Lowest level of a polyomino of 19 squares with repulsive, hard and free walls

· · A B C ·
· D E F G ·
· H I J K L
M N O P Q ·
R S · · · ·

In the union of these 19 unit squares, a particle has the energy ∫|∇ψ|² + ∮αψ², so that ∂ψ/∂n + αψ = 0 on the boundary. Here α = 0 (free, or Neumann) along the left of MR, the right of S and the right of L; α = ∞ (hard, ψ = 0) along the left of DH, the left of A and the top of L; and α = 5 on every other wall. Bound the lowest eigenvalue λ, in the continuum. How does λ respond to a change of one wall?

Bounds are rounded outwards (lower ones down, upper ones up). Gaps come from the printed bounds.

Along a straight run of squares, the energy per unit probability is at least the lowest level of an interval with the same length and end coefficients.

direction | runs | length | α at the ends | level ≥
along x | ABC | 3 | 5, ∞ | 0.965
along x | DEFG | 4 | 5, ∞ | 0.559
along x | HIJKL | 5 | 0, ∞ | 0.098
along x | MNOPQ | 5 | 0, 5 | 0.091
along x | RS | 2 | 0, 0 | 0
along y | AEIO, BFJP, CGKQ, DHNS | 4 | 5, 5 | 0.510
along y | L | 1 | 5, ∞ | 7.041
along y | MR | 2 | 5, 5 | 1.726

No square's two runs are cheaper than S's, so slicing gives λ ≥ 0.51.

From above, try a piecewise bilinear ψ with these corner values:

 ·  ·  0  2  2  0  ·
 ·  0  0 13 12  3  ·
 ·  0 13 20 16  0  0
 1  0 13 17 13  3 −1
 3  4  4  3  3  0  ·
 1  1  1  ·  ·  ·  ·

Summed over A to S, ∫|∇ψ|² = (640 + 664 + 484 + 676 + 1236 + 228 + 988 + 1014 + 204 + 150 + 1050 + 46 + 58 + 460 + 832 + 904 + 556 + 40 + 54)/6 = 1714 and ∫ψ² = (796 + 2224 + 880 + 676 + 5370 + 8484 + 2644 + 2028 + 9030 + 9876 + 2820 + 28 + 172 + 1180 + 3490 + 3364 + 1078 + 202 + 252)/36 = 3033/2. The integral of ψ² is 134/3 where α = 5. So λ ≤ 11624/9099 ≤ 1.278.

Hersch's method gives each shared edge its own number p, and adds p∫ψ² over that edge to the energy on one side and −p∫ψ² on the other, which changes nothing in total. Each square then separates into intervals with these Robin coefficients at their ends (α at walls), and λ is at least the lowest square's level. The table gives each interval's two coefficients and its ground state, with rounded constants and coordinates measured within the square, and adds up the exact levels, each rounded down.

square | x ends: ground state | y ends: ground state | level ≥
A | (∞, −0.27): sin(1.38x) | (−1.14, 5): sinh(0.910(1−y) + 0.18) | 1.896 − 0.829 = 1.067
B | (0.27, 0.54): cos(0.863x − 0.30) | (−0.7, 5): sin(0.570(1−y) + 0.11) | 0.744 + 0.324 = 1.068
C | (−0.54, 5): sin(0.829(1−x) + 0.16) | (−0.67, 5): sin(0.628(1−y) + 0.12) | 0.687 + 0.394 = 1.081
D | (∞, −1.06): sinh(0.427x) | (−0.26, 5): sin(1.12(1−y) + 0.22) | −0.183 + 1.259 = 1.076
E | (1.06, −0.16): cos(0.746x − 0.96) | (−0.22, 1.14): sin(0.713(1−y) + 0.56) | 0.556 + 0.507 = 1.063
F | (0.16, 0.53): cos(0.790x − 0.20) | (−0.1, 0.7): cos(0.663y + 0.15) | 0.624 + 0.439 = 1.063
G | (−0.53, 5): sin(0.842(1−x) + 0.17) | (−0.15, 0.67): cos(0.597y + 0.25) | 0.709 + 0.356 = 1.065
H | (∞, −0.63): sin(1.02x) | (−0.16, 0.26): cos(0.238y + 0.59) | 1.031 + 0.056 = 1.087
I | (0.63, −0.03): cos(0.694x − 0.74) | (0.41, 0.22): cos(0.769y − 0.49) | 0.481 + 0.590 = 1.071
J | (0.03, 0.54): cos(0.700x − 0.043) | (0.56, 0.1): cos(0.763y − 0.63) | 0.489 + 0.582 = 1.071
K | (−0.54, 2.4): sin(0.587(1−x) + 0.24) | (0.68, 0.15): cos(0.850y − 0.67) | 0.345 + 0.721 = 1.066
L | (−2.4, 0): cosh(2.44(1−x)) | (5, ∞): sin(2.65(1−y)) | −5.939 + 7.041 = 1.102
M | (0, −0.77): cosh(1.01x) | (0.23, 5): sin(1.45(1−y) + 0.28) | −1.015 + 2.093 = 1.078
N | (0.77, −0.09): cos(0.703x − 0.83) | (0.46, 0.16): cos(0.756y − 0.55) | 0.494 + 0.570 = 1.064
O | (0.09, 0.02): cos(0.328x − 0.27) | (5, −0.41): sin(0.981y + 0.19) | 0.107 + 0.962 = 1.069
P | (−0.02, 0.53): cos(0.652x + 0.031) | (5, −0.56): sin(0.802y + 0.16) | 0.425 + 0.643 = 1.068
Q | (−0.53, 5): sin(0.842(1−x) + 0.17) | (5, −0.68): sin(0.609y + 0.12) | 0.709 + 0.371 = 1.080
R | (0, −0.23): cosh(0.499x) | (5, −0.23): sin(1.15y + 0.23) | −0.249 + 1.316 = 1.067
S | (0.23, 0): cos(0.462(1−x)) | (5, −0.46): sin(0.927y + 0.18) | 0.213 + 0.858 = 1.071

Hence λ ≥ 1.063, set by E and F. Subdividing tightens this. Each row below uses the optimal p on its grid for the lower bound, and Rayleigh–Ritz with piecewise biquadratic functions for the upper one. Graded parts grow as 1:3:5:… from both ends.

parts per side | numbers p | functions | lower | upper | gap/upper | time
1 | 27 | 88 | 1.070 | 1.150 | 7.0% | 7 ms
2 equal | 130 | 330 | 1.092 | 1.138 | 4.0% | 20 ms
4 graded | 564 | 1270 | 1.108 | 1.128 | 1.8% | 40 ms
8 graded | 2344 | 4974 | 1.1165 | 1.1246 | 0.72% | 0.2 s
16 graded | 9552 | 19678 | 1.1201 | 1.1234 | 0.29% | 1.3 s

With a single wall changed, the same two methods give these enclosures of λ, for seven of the 14 walls.

wall | α | lower | upper
left of MR | 0 → ∞ | 1.127 | 1.133
right of L | 0 → ∞ | 1.119 | 1.125
left of DH | ∞ → 0 | 0.8976 | 0.9020
left of A | ∞ → 0 | 1.048 | 1.052
right of S | 0 → ∞ | 1.138 | 1.144
top of L | ∞ → 0 | 1.076 | 1.080
bottom of L | 5 → 0 | 1.103 | 1.109